Free energy of a sixteen-vertex model on the square lattice

Each edge of the infinite square lattice is empty (0) or carries a bond (1). A vertex has Boltzmann weight 1 with no bond, one bond, two bonds in line, two bonds at a right angle or four bonds; 3 with three bonds. Bound κ = lim Z^(1/N), where Z sums these weights on a rectangle of N vertices, with the outgoing edges free. The free energy per vertex is −kT ln κ.

Bounds are rounded outwards (lower ones down, upper ones up), and the gaps between them come from the printed numbers.

Let λₙ and μₙ be the growth factors of Z per row on an open strip and on a cylinder, with rows of n vertices. Building Z column by column instead uses a matrix S that is symmetric, because the weights are mirror symmetric. Rayleigh's principle for S, with half of a strip as trial vector, gives κ^(n−m) ≥ λₙ/λₘ for even m < n, and tr Sⁿ gives κⁿ ≤ μₙ for even n (Calkin–Wilf).

Each growth factor is the top eigenvalue of a transfer matrix T, in which a row stands for the n edges that lead to the next. Rows equivalent under spatial symmetry form one class. Entry (i, j) sums the weights of all rows of class j that can follow one of class i.

With no vertices a row is one free edge, so λ₀ = 2.
Strip of 1, on 0, 1: T = [4 6; 6 8], so λ₁ = 6 + 2√10 ≈ 12.325.
Strip of 2, on 00, 01, 11: T = [8 24 20; 12 36 24; 20 48 32] has the characteristic factor x³ − 76x² − 144x + 576, so λ₂ ≈ 77.757.
Cylinder of 2, joined both ways round, on 00, 01, 11: T = [4 12 12; 6 20 10; 12 20 20], so μ₂ = 40.
Strip of 3, on 000, 001, 010, 011, 101, 111: T = [16 48 24 80 36 68; 24 68 40 116 48 80; 24 80 32 96 68 68; 40 116 48 132 80 96; 36 96 68 160 64 96; 68 160 68 192 96 128] maps (23, 31, 30, 41, 42, 57) to (11244, 15192, 14660, 20200, 20564, 27764), so 27764/57 ≤ λ₃ ≤ 20200/41. Numerically, λ₃ ≈ 489.77.
Cylinder of 3, on 000, 001, 011, 111: T = [8 36 60 40; 12 56 88 36; 20 88 104 52; 40 108 156 56] maps (22, 28, 38, 51) to (5504, 7012, 9508, 12688), so 12688/51 ≤ μ₃ ≤ 7012/28. Numerically, μ₃ ≈ 249.88.
Strip of 4, on 0000, 0001, 0010, 0011, 0101, 0110, 0111, 1001, 1011, 1111: T = [32 96 96 160 144 80 272 72 240 232; 48 136 152 216 216 136 392 96 304 272; 48 152 144 232 232 96 296 120 376 224; 80 216 232 360 304 136 416 144 464 320; 72 216 232 304 360 160 416 160 464 272; 80 272 192 272 320 128 384 232 448 296; 136 392 296 416 416 192 552 272 592 384; 72 192 240 288 320 232 544 128 384 320; 120 304 376 464 464 224 592 192 576 384; 232 544 448 640 544 296 768 320 768 512] maps (17, 23, 22, 31, 30, 30, 41, 31, 41, 56) to (52760, 71288, 68328, 94256, 92592, 91592, 125816, 96344, 127672, 172920), so 94256/31 ≤ λ₄ ≤ 127672/41. Numerically, λ₄ ≈ 3085.3.
Cylinder of 4, on 0000, 0001, 0011, 0101, 0111, 1111: T = [16 96 160 72 272 136; 24 148 232 116 364 124; 40 232 336 160 440 168; 36 232 320 200 440 132; 68 364 440 220 596 184; 136 496 672 264 736 272] maps (18, 23, 31, 30, 41, 56) to (28384, 36376, 48720, 47336, 64576, 88016), so 48720/31 ≤ μ₄ ≤ 36376/23. Numerically, μ₄ ≈ 1574.8.

Each eigenvalue lies between a Rayleigh quotient and the largest ratio (Tv)ᵢ/vᵢ of a positive vector (Collatz–Wielandt), and what follows uses those enclosures unrounded, or the exact values. The table takes the best m, and gives the least gap so far in ln κ over the estimated entropy, Δ ≈ 1.20 per vertex.
n | m | κ ≥ | κ ≤ | gap/Δ | time
1 | 0 | 6.1622 | – | – | <0.01 s
2 | 0 | 6.2352 | 6.3246 | 1.2% | <0.01 s
3 | 2 | 6.2987 | – | 0.34% | <0.01 s
4 | 2 | 6.29913 | 6.29952 | 0.0052% | <0.01 s
5 | 4 | 6.299450 | – | 0.00093% | <0.01 s
6 | 4 | 6.2994519 | 6.2994538 | 2.5×10⁻⁵% | <0.01 s
7 | 6 | 6.29945346 | – | 4.5×10⁻⁶% | <0.01 s
8 | 6 | 6.2994534735 | 6.2994534822 | 1.2×10⁻⁷% | <0.01 s

Parity matters here: λ₂/λ₁ = 6.3091 exceeds κ and μ₃^(1/3) = 6.29863 is below κ.

Altogether 1.8404628793 ≤ ln κ ≤ 1.8404628808. With all weights raised to the powers 1 ∓ 0.0001, μ₈ gives κ ≤ 6.2990476573 and κ ≤ 6.2998593561. As ln κ is convex in that power, chords to κ ≥ 6.2994534735 bound its slope, the mean log weight per vertex: 0.644229 ≤ ⟨ln w⟩ ≤ 0.644294. So the entropy has 1.196168 ≤ ln κ − ⟨ln w⟩ ≤ 1.196234.